Boundary terms in a cluster bound for the ionic t–V model on the ladder with unequal legs at n = 5/8

Spinless fermions move on an infinite one-dimensional lattice with sites A, B, C and D in each cell. Each cell's bonds, with the far end's cell offset in brackets, are of four types:
  α (one leg): A–C, C–A(1), with t = 1, V = −1
  β (the other leg): B–D, D–B(1), with t = 0.5, V = −0.5
  γ (rungs): A–B, with t = 0.5, V = −0.5
  δ (rungs): C–D, with t = 0.5, V = −0.5
Each site has three bonds.

  H = Σ_bonds [−t T_ij + V n_i n_j] + Σ_sites ε n_i,

with T_ij = c†_i c_j + h.c. and n_i = c†_i c_i. Here ε = 0.25 on A and D; ε = −0.25 on B and C. There are n = 5/8 fermions per site, or 5/2 per cell, and e is the ground-state energy per site.

Take the cluster A0 C0 D0 A1 B1 C1, with sites numbered 1 to 6 in that order. Sites are named by position, so B1 is site B of cell 1. Which equalities between the means of equivalent operators raise its lower bound on e most, starting from equal weights?

Bounds are rounded outwards (lower ones down, upper ones up). Gaps and percentages come from the printed numbers.

Averaging a ground state over the lattice's symmetries keeps its energy and gives equivalent terms equal means. So if a cluster operator h has the same total coefficient, for each type of term, as one cell of H − μ Σ n_i, then 4e − 2.5μ = ⟨h⟩, which is at least the lowest level λ of h over all sectors of particle number. Each bound has its own best μ, and a cluster's means refer to a mixture of the lowest states of h with the right density. The cluster has the bonds α 12 24 46, β 35, γ 45, δ 23. Equal weights give
  h = −(2/3)(T_12 + T_24 + T_46) − T_35 − 0.5(T_23 + T_45) − (2/3)(n_1 n_2 + n_2 n_4 + n_4 n_6) − n_3 n_5 − 0.5(n_2 n_3 + n_4 n_5) + 0.125(n_1 + n_4) − 0.25 n_5 − 0.125(n_2 + n_6) + 0.25 n_3 − μ[0.5(n_1 + n_2 + n_4 + n_6) + (n_3 + n_5)],
and e ≥ −0.8977 at μ ≈ −0.66. The largest sector has 20 states. Some of the means that should agree are (uncertified)
  n_1 0.236, n_4 0.835;
  n_2 0.745, n_6 0.857;
  T_12 0.687, T_24 0.320, T_46 0.268;
  n_1 n_2 0.059, n_2 n_4 0.602, n_4 n_6 0.702.

Upper bounds come from trial states. Uncorrelated sites, filled at random so as to minimize just the on-site terms, have energy −0.34375. A Hartree–Fock state with about equal densities on equivalent sites gives e ≤ −0.8187. Matrix-product states of bond dimension 16, 40 and 100 give e ≤ −0.8254, −0.8270 and −0.8273. A gap is the distance from a lower bound to −0.8273, relative to the energy −0.34375 + 0.8273 ≈ 0.4836 gained over the uncorrelated sites.

If operators F and G are equivalent in the lattice, a multiple of F − G may be added to h, and the best one forces ⟨F⟩ = ⟨G⟩. For the five types of operator whose means disagree most, among simple ones on up to three orbitals, imposing just the most violated relation gives
  n_4 n_6 − n_1 n_2, with mean 0.643: e ≥ −0.8894;
  n_4 − n_1, with mean 0.599: e ≥ −0.8829;
  T_13 − T_34, with mean 0.568: e ≥ −0.8895;
  n_4 T_12 − n_1 T_24, with mean 0.448: e ≥ −0.8843;
  T_12 − T_46, with mean 0.419: e ≥ −0.8911.
Each step below makes such trials and keeps the best, reoptimizing all coefficients. An arrow is a translation, and ~ another symmetry.
step | F | G | their sites | ⟨F⟩, ⟨G⟩ before | both after | lower bound | its rise as a share of the starting gap
1 | n_4 | n_1 | A1 → A0 | 0.835, 0.236 | 0.704 | −0.8829 | 21%
2 | n_2 | n_6 | C0 → C1 | 0.802, 0.615 | 0.751 | −0.8793 | 5.1%
3 | n_2 T_56 | n_6 T_25 | C0 B1 C1 ~ C1 C0 B1 | 0.040, −0.150 | −0.150 | −0.8783 | 1.4%
4 | T_46 | T_24 | A1 C1 ~ C0 A1 | 0.559, 0.359 | 0.481 | −0.8747 | 5.1%
5 | n_4 T_13 | n_1 T_34 | A1 A0 D0 ~ A0 D0 A1 | 0.036, −0.120 | −0.118 | −0.8720 | 3.8%
6 | n_2 n_4 | n_1 n_2 | C0 A1 ~ A0 C0 | 0.458, 0.435 | 0.451 | −0.8711 | 1.3%
7 | n_4 T_56 | n_4 T_25 | A1 B1 C1 ~ A1 C0 B1 | −0.164, −0.201 | −0.189 | −0.8706 | 0.7%
8 | T_25 | T_56 | C0 B1 ~ B1 C1 | −0.156, −0.186 | −0.155 | −0.8698 | 1.1%
9 | n_3 T_24 | n_3 T_12 | D0 C0 A1 ~ D0 A0 C0 | 0.220, 0.199 | 0.213 | −0.8693 | 0.7%

Steps 3, 5, 7, 8 and 9 bring in operators that h did not contain. Rounded to three decimals, the final certificate, at μ = −0.697, adds to h
  −0.086(n_4 − n_1) + 0.024(n_2 − n_6) + 0.232(n_2 T_56 − n_6 T_25) + 0.227(T_46 − T_24) + 0.126(n_4 T_13 − n_1 T_34) + 0.45(n_2 n_4 − n_1 n_2) + 0.253(n_4 T_56 − n_4 T_25) + 0.192(T_25 − T_56) + 0.19(n_3 T_24 − n_3 T_12).
With 0, 1, 2, … fermions the lowest levels are about 0.00, −1.05, −1.47, −1.734, −1.735, −1.734, −1.21. The proved minimum gives e ≥ [−1.7346 − 0.697 × 2.5]/4 ≥ −0.8693.

Optimizing the weights of H's terms imposes 6 relations and gives −0.8789. Whole families add to that:
family | more relations | lower bound | share of that gap closed
+ n_k T_ij | 10 | −0.8689 | 19%
+ T_ij | 2 | −0.8720 | 13%
+ n_k n_i n_j | 2 | −0.8764 | 4.8%
+ n_i n_j | 2 | −0.8777 | 2.3%
+ the families on up to two orbitals together | 4 | −0.8709 | 16%
+ the families on up to three orbitals together | 16 | −0.8686 | 20%
The single families' largest mismatches at the optimized weights are n_2 T_13 0.044 against n_2 T_34 −0.153; T_13 0.147 against T_34 −0.129; n_1 n_2 n_3 0.205 against n_2 n_3 n_4 0.176; n_1 n_3 0.291 against n_3 n_4 0.272.
The last row took 0.1 s from a warm start, and the nine chosen relations reach 98% of its gain over their starting point.

The gap 0.0413 of the best bound splits among the terms of H by the difference of their uncertified means:
term | coefficient per site | mean in the bound | in the best trial state | part of the gap
n_i on A | 0.0625 | 0.675 | 0.661 | −0.001
n_i on B | −0.0625 | 0.642 | 0.653 | −0.001
n_i on C | −0.0625 | 0.737 | 0.726 | 0.001
n_i on D | 0.0625 | 0.447 | 0.460 | 0.001
T_ij on α bonds | −0.5 | 0.487 | 0.463 | 0.012
n_i n_j on α bonds | −0.5 | 0.450 | 0.440 | 0.005
T_ij on β bonds | −0.25 | 0.771 | 0.521 | 0.063
n_i n_j on β bonds | −0.25 | 0.145 | 0.252 | −0.027
T_ij on γ bonds | −0.125 | 0.237 | 0.281 | −0.006
n_i n_j on γ bonds | −0.125 | 0.440 | 0.432 | 0.001
T_ij on δ bonds | −0.125 | 0.227 | 0.289 | −0.008
n_i n_j on δ bonds | −0.125 | 0.335 | 0.330 | 0.001

Result: −0.8686 ≤ e ≤ −0.8273, a gap of 8.5%. The lower bound comes from adding the families on up to three orbitals together, by a separate certificate that is not shown. The best mean-field energy found, −0.8187, is too high by 0.0086 to 0.0499.